Gap of a valence-bond solid of spins 5/2, 3/2 and 3

An infinite chain repeats the sites A, B, C, of spins 5/2, 3/2, 3. H = Σhᵢ has P(4) on AB, 3P(7/2) + P(9/2) on BC and 2P(5/2) + P(7/2) + P(9/2) + P(11/2) on CA, where P(J) projects two neighbours on total spin J. Bound the bulk gap Δ.

All bounds are rounded outwards (lower ones down, upper ones up). The percentage width comes from the printed bounds, as does the percentage after “at least”, which is rounded down.

The ground state Ω has n = 1, 2, 4 spin-½ singlets on AB, BC, CA, which caps J at 3, 5/2, 3/2, and is unique by the AKLT argument. With x = Sᵢ·Sᵢ₊₁:
AB: J = 1, 2, 3, 4 has x = −21/4, −13/4, −1/4, 15/4, so h = (4x + 21)(4x + 13)(4x + 1)/16128
BC: J = 3/2, 5/2, 7/2, 9/2 has x = −6, −7/2, 0, 9/2, so h = −(x + 6)(2x + 7)(11x − 54)/756
CA: J = 1/2, 3/2, 5/2, 7/2, 9/2, 11/2 has x = −10, −17/2, −6, −5/2, 2, 15/2, so h = −(x + 10)(2x + 17)(32x³ − 242x² − 49x + 210)/151200

Upper bounds. The single mode ΣuᵢSᵢᶻΩ is orthogonal to Ω. Sᵢᶻ raises a bond's total spin J by at most 1, so the bond costs K|uᵢ − uᵢ₊₁|², with K the product of the top J's probability, the mean squared matrix element and the first penalty. Correlations are ⟨SᵢᶻSⱼᶻ⟩ = (Sᵢ+1)(Sⱼ+1)/3 times −n/(n+2) for each bond between.
bond | J: probability | squared element | K | −n/(n+2)
AB | 1: 3/10, 2: 7/18, 3: 14/45 | 3 → 4: 45/112 | 1/8 | −1/3
BC | 3/2: 3/5, 5/2: 2/5 | 5/2 → 7/2: 5/7 | 6/7 | −1/2
CA | 1/2: 5/9, 3/2: 4/9 | 3/2 → 5/2: 9/5 | 8/5 | −2/3
For uᵢ = (−1)ⁱ a cell has energy 723/70 and squared norm 355/12, so Δ ≤ 0.350. Multiplying uᵢ by 5, 5, −3 on A, B, C changes these to 1563/70 and 1051/12, so Δ ≤ 0.255. Optimizing a plane wave that alters Ω's matrix-product tensors on 1, 2, 3 sites (21, 93, 610 parameters, 2 s) gives Δ ≤ 0.255, 0.210, 0.200 at a phase per cell of π. On 2 sites, waves with Sᶻ = 0, 1, 2 give 0.210, 0.210, 0.547.

On three sites the penalized spins of the two bonds overlap by 6j symbols. The lowest sectors of h₁ + h₂ with several states in which both bonds can be penalized:
sites | total spin | bond spins | overlaps | least nonzero level
ABC | 2 | 4 × 7/2,9/2 | [[5√3/42,√6/84]] | 1176E³ − 5880E² + 8081E − 3375 = 0, E = 0.9269
ABC | 3 | 4 × 7/2,9/2 | [[√66/21,√15/42]] | 588E³ − 2940E² + 3847E − 1485 = 0, E = 0.7633
ABC | 4 | 4 × 7/2,9/2 | [[5√6/21,5√3/42]] | 588E³ − 2940E² + 3491E − 1089 = 0, E = 0.5051
ABC | 5 | 4 × 7/2,9/2 | [[5√39/42,5√42/84]] | 1176E³ − 5880E² + 6107E − 1053 = 0, E = 0.2150
BCA | 2 | 7/2,9/2 × 5/2,7/2 | [[19√15/105,4√3/21], [√30/21,√6/42]] | 1470E⁴ − 10290E³ + 19973E² − 14061E + 2916 = 0, E = 0.3563
BCA | 3 | 7/2,9/2 × 5/2,7/2,9/2 | [[√6/6,2/3,√110/42], [√165/21,√110/42,1/21]] | 28812E⁴ − 230496E³ + 595448E² − 598976E + 205131 = 0, E = 0.8331
BCA | 4 | 7/2,9/2 × 5/2,7/2,9/2,11/2 | [[−5√22/42,2√33/21,13√462/462,4√77/231], [5√11/21,√66/14,√231/77,1/√1386]] | 1
BCA | 5 | 7/2,9/2 × 7/2,9/2,11/2 | [[−4√7/21,19√77/231,√(52/231)], [√26/6,√286/33,1/√66]] | 1
CAB | 1 | 5/2 × 4 | [[√7/14]] | 14E² − 42E + 27 = 0, E = (21 − 3√7)/14
CAB | 2 | 5/2,7/2 × 4 | [[3√5/14], [1/7]] | 98E³ − 392E² + 443E − 147 = 0, E = 0.6153
CAB | 3 | 5/2,7/2,9/2 × 4 | [[3√11/14], [√66/21], [√15/42]] | (E − 1)(196E³ − 784E² + 751E − 132) = 0, E = 0.2261
CAB | 4 | 5/2,7/2,9/2,11/2 × 4 | [[5√33/42], [√22/7], [5√77/154], [1/√462]] | 1
CAB | 5 | 7/2,9/2,11/2 × 4 | [[√273/21], [5√3003/462], [3√77/154]] | 1
CAB | 6 | 9/2,11/2 × 4 | [[√385/22], [3√11/22]] | 1
Over all sectors, listed or not, the nonzero levels are at least 0.215 on ABC; 0.3562 on BCA; 0.2261 on CAB. As H² ≥ Σ(hᵢ + hᵢ₊₁)² − Σhᵢ², and h² is at most its largest weight times h, H² ≥ γH holds with γ, set by BC, equal to 0.215 + 0.3562 − 3, which is not positive.

Lower bounds. Let εₘ be the least nonzero level of m consecutive terms with open ends. Terms more than 1 apart commute, so their products are ≥ 0, and ‖h‖ ≤ 3. Squaring the block and adding its translates, as Knabe did, then gives Δ ≥ (mεₘ − 3)/(m − 1), which no length below makes positive. More flexibly, a semidefinite program makes Σᵢⱼhᵢhⱼ/(m − |i − j|) − γΣhᵢ/m + Y⊗1 − 1⊗Y ≥ 0 on the block, where Y acts on the excited states of m − 1 terms, within each total spin. Over all translates Y cancels and only distant products are missing, so H² ≥ γH and Δ ≥ γ.
m | largest matrix | εₘ ≥ | its total spin and sites | unknowns in Y | γ | seconds
2 | 4 | 0.2150 | 5, ABC | 7 | fails (≈ −1.0) | 0.07
3 | 21 | 0.2094 | 2, CABC | 113 | fails (≈ −0.0069) | 0.3
4 | 104 | 0.2215 | 4, ABCAB | 2411 | 0.169 | 8
5 | 390 | 0.2275 | 2, CABCAB | – | not run | 1

What mattered at m = 4. Each version of that inequality is limited by a worst block state (uncertified), whose products at distance 0, 1, … add up to about the best γ, in units of its energy. With Y = 0 it has 20, 43, 31, 6% of its energy on successive terms, whereas Y forces equal shares, on average over where the block starts.
version | % of its energy in the leading parts of h | products by distance | γ
Y = 0 | CA(5/2): 35, AB(4): 31, BC(7/2): 23, CA(7/2): 8, the rest: 3 | 1.810, −2.163, 0.197, 0.004 | none
no products beyond distance 1 | AB(4): 35, CA(5/2): 28, BC(7/2): 23, CA(7/2): 8, the rest: 6 | 1.737, −1.974 | none
full | AB(4): 47, CA(5/2): 28, BC(7/2): 18, CA(7/2): 4, the rest: 3 | 1.632, −1.661, 0.187, 0.011 | 0.169

So 0.169 ≤ Δ ≤ 0.200, a width of 16% of the upper bound. The bound from the best explicit u above is too high by at least 27%.